A moment bootstrap for the pair-hopping model on a chain with four-rings and five sites per cell at n = 1

Spin-½ electrons move on an infinite one-dimensional lattice with sites A, B, C, D and E in each cell. Each cell's bonds, with the far end's cell offset in brackets, are of four types:
  α: A–E
  β: B–C, B–D
  γ: C–E, D–E
  δ: A–A(1)
Coordination numbers are 3 for A and E, and 2 for B, C and D.

  H = Σ_bonds [−t T_ij − W P_ij] + Σ_sites (U/2) q_i²,

with T_ij = Σ_σ (c†_iσ c_jσ + h.c.), q_i = n_i − 1 and P_ij = c†_i↑ c†_i↓ c_j↓ c_j↑ + h.c. Here t = 1, W = 1 and U = −2. There is n = 1 electron per site, and e is the ground-state energy per site. Which families of operators raise the lower bound on e most?

Bounds on e are rounded outwards (lower ones down, upper ones up). Gaps and percentages come from the rounded bounds.

For any operators O_a, the matrix ⟨O_a† O_b⟩ is positive semidefinite. The expectation values (moments) of a ground state averaged over the symmetries of H, particle–hole included, obey this. So the least energy of all symmetric moments that do, and that have the given density, is a lower bound, which a sum of squares certifies. Sites are named by position, so B1 is site B of cell 1. The equations of motion
  [c↑(A1), H] = −[c↑(A0) + c↑(E1) + c↑(A2)] − 2(n↓(A1) − ½) c↑(A1) − c†↓(A1) [c↓(A0) c↑(A0) + c↓(E1) c↑(E1) + c↓(A2) c↑(A2)],
  [c↑(B0), H] = −2(n↓(B0) − ½) c↑(B0) − [c↑(C0) + c↑(D0)] − c†↓(B0) [c↓(C0) c↑(C0) + c↓(D0) c↑(D0)],
  [c↑(C0), H] = −[c↑(B0) + c↑(E0)] − 2(n↓(C0) − ½) c↑(C0) − c†↓(C0) [c↓(B0) c↑(B0) + c↓(E0) c↑(E0)]
suggest which O to try.

Positive density matrices on single bonds, kept throughout, give e ≥ −3.7401. At that optimum the amplitudes g = ⟨c†_i↑ c_j↑⟩ around site A have Σg² = 3 × 0.4546² ≈ 0.620, above Pauli's limit ⟨n↑⟩(1 − ⟨n↑⟩) = 0.500 × 0.500 ≈ 0.250. Operators are taken from windows: those of radius 0 to 3, counted in bonds, around the site E0 hold 1, 4, 7 and 11 sites. Taking as O every c_i and c†_i in the largest window gives −3.2607. That optimum has Σg² = 3 × 0.267² ≈ 0.214. The site is empty, spin up, spin down or doubly occupied with probabilities 0.4614, 0.0386, 0.0386 and 0.4614, for which Cauchy–Schwarz allows 0.0386(√0.4614 + √0.4614)² ≈ 0.071, so no state has these moments. Adding b_iσ = (2n_i,−σ − 1)c_iσ gives −2.8800. With windows of radius 0, 1, 2 and 3 this bound is −3.7401, −3.2901, −2.8889 and −2.8800.

Upper bounds come from trial states. Uncorrelated sites, filled at random so as to minimize just the on-site terms, have energy −1. A BCS state (on-site pair amplitudes up to 0.39) gives e ≤ −2.1709. Matrix-product states of bond dimension 16, 40 and 100 give e ≤ −2.2361, −2.2894 and −2.3136. A gap is the distance from a lower bound to −2.3136, relative to the energy −1 + 2.3136 = 1.3136 gained over the uncorrelated sites.

Each round now tries every remaining family and keeps the best. One-site operators fill the window of radius 3, and the others that of radius 2, which has 7 bonds. Here a pair i, j is a bond; a triple i, j, k is any three connected sites; l is two bonds from i; S is the spin. Adjoints and all spin components are included. The 3-site ρ is the density matrix of the sites B0 C0 D0, C0 D0 E0, A0 C0 E0, B0 C0 E0, A0 E0 A1 and A0 A1 A2. A ground state also has ⟨[H, O]⟩ = 0, which is tried for number-conserving O of low degree whose equation needs no new moments. Each entry is the rise of the rounded lower bound, in percent of the distance 0.5664 from −2.8800 to the upper bound, and 0 stands for anything under 0.05.
family | new moments at first | round 1 | round 2 | round 3 | round 4 | round 5 | round 6
{n_i, n_i², S_i, c†_i c_j} | 110 | 39.7 | 6.5 | 1.3 | 0.3 | 0.2 | 0.1
{c_i c_i, c_i c_j} | 38 | 35.3 | 0.1 | 0.3 | 0 | 0 | 0
q_i c_j | 65 | 23.6 | 4.3 | 1.9 | 1.7 | 1.6 | kept
S_i c_j | 73 | 8.4 | 3.9 | 1.0 | 0.9 | 1.1 | 0.7
c†_i c_j c_j | 62 | 42.2 | 16.5 | kept | kept | kept | kept
S_i S_j | 22 | 0 | 0 | 0 | 0 | 0 | 0
{c†_i b_j, b†_i b_j} | 122 | 13.8 | 1.3 | 0 | 0 | 0 | 0
q_i b_j | 65 | 14.1 | 6.4 | 2.4 | kept | kept | kept
c†_i c_j c_k | 304 | 19.2 | 6.2 | 1.6 | 2.4 | kept | kept
q_i q_j c_k | 268 | 0 | 3.5 | 0.7 | 1.0 | 1.1 | 1.0
S_i c_l | 85 | 6.8 | 0.9 | 1.0 | 1.1 | 0.7 | 0.5
3-site ρ | 188 | 64.8 | kept | kept | kept | kept | kept
⟨[H, O]⟩ = 0 | 0 | no equations | 0.4 | 0.7 | 0.6 | 0.5 | 0.5
Once 3-site ρ is in, the gain from q_i q_j c_k grows from 0% to 3.5%. Most of what {c_i c_i, c_i c_j} offered in round 1 is also supplied by 3-site ρ. Most of what {n_i, n_i², S_i, c†_i c_j} offered in round 1 is also supplied by 3-site ρ.

In the ladder each row adds to those above it. The last columns are some uncertified means at one optimum. Sums and limits use their unrounded values.
added | moments | largest matrix | seconds for this solve alone | lower bound | gap | T_ij on α | T_ij on β | T_ij on γ | P_ij on γ | T_ij on δ | Σg² | its Cauchy–Schwarz limit
bonds only | 28 | 4 | <0.1 | −3.7401 | 109% | 1.818 | 1.818 | 1.818 | 0.708 | 1.818 | 0.620 | 0.207
c_i | 35 | 11 | <0.1 | −3.2607 | 72% | 1.068 | 0.993 | 0.988 | 0.923 | 1.068 | 0.214 | 0.071
b_i | 60 | 22 | <0.1 | −2.8800 | 43% | 0.762 | 0.935 | 0.807 | 0.839 | 0.834 | 0.123 | 0.135
3-site ρ | 248 | 22 | 0.1 | −2.5131 | 15% | 0.912 | 0.874 | 0.794 | 0.554 | 0.871 | 0.147 | 0.164
c†_i c_j c_j | 284 | 36 | 0.1 | −2.4194 | 8.1% | 0.713 | 0.877 | 0.745 | 0.524 | 0.912 | 0.136 | 0.162
q_i b_j | 336 | 50 | 0.2 | −2.4060 | 7.0% | 0.713 | 0.877 | 0.758 | 0.507 | 0.903 | 0.134 | 0.166
c†_i c_j c_k | 729 | 104 | 0.9 | −2.3925 | 6.0% | 0.717 | 0.857 | 0.740 | 0.505 | 0.909 | 0.136 | 0.168
q_i c_j | 811 | 118 | 1 | −2.3836 | 5.3% | 0.718 | 0.859 | 0.730 | 0.501 | 0.907 | 0.135 | 0.170
q_i q_j c_k | 1180 | 145 | 2 | −2.3782 | 4.9% | 0.723 | 0.864 | 0.724 | 0.497 | 0.918 | 0.138 | 0.172
all the others at once | 1746 | 173 | 5 | −2.3695 | 4.3% | 0.680 | 0.869 | 0.719 | 0.496 | 0.915 | 0.133 | 0.170
A spin with three neighbours has Σ_j S_i·S_j ≥ −1.25. In the row 'c_i', site A holds a spin with probability 0.077, which allows −0.096, yet the sum is −0.174. The later rows respect this to 0.01 at that site.

From the bound −2.3782 after round 6, leaving out c†_i c_j c_j costs 0.0379; c_i costs 0.0345; b_i costs 0.0184; c†_i c_j c_k costs 0.0120; q_i b_j costs 0.0101; q_i c_j costs 0.0078; q_i q_j c_k costs 0.0054; 3-site ρ costs 0.0043.

The gap 0.0559 of the best bound splits among the terms of H by the difference of their uncertified means:
term | coefficient per site | mean in the bound | in the best trial state | part of the gap
q_i² on A | −0.2 | 0.7821 | 0.7868 | −0.001
q_i² on B | −0.2 | 0.8332 | 0.8368 | −0.001
q_i² on C and D | −0.4 | 0.8528 | 0.8515 | 0.001
q_i² on E | −0.2 | 0.8232 | 0.8189 | 0.001
T_ij on α bonds | −0.2 | 0.6795 | 0.6432 | 0.007
P_ij on α bonds | −0.2 | 0.3664 | 0.2862 | 0.016
T_ij on β bonds | −0.4 | 0.8695 | 0.8584 | 0.004
P_ij on β bonds | −0.4 | 0.5566 | 0.5588 | −0.001
T_ij on γ bonds | −0.4 | 0.7187 | 0.7349 | −0.006
P_ij on γ bonds | −0.4 | 0.4959 | 0.5007 | −0.002
T_ij on δ bonds | −0.2 | 0.9148 | 0.8110 | 0.021
P_ij on δ bonds | −0.2 | 0.4610 | 0.3766 | 0.017

Result: −2.3695 ≤ e ≤ −2.3136, a gap of 4.3%. The best mean-field energy found, −2.1709, is too high by 0.1427 to 0.1986.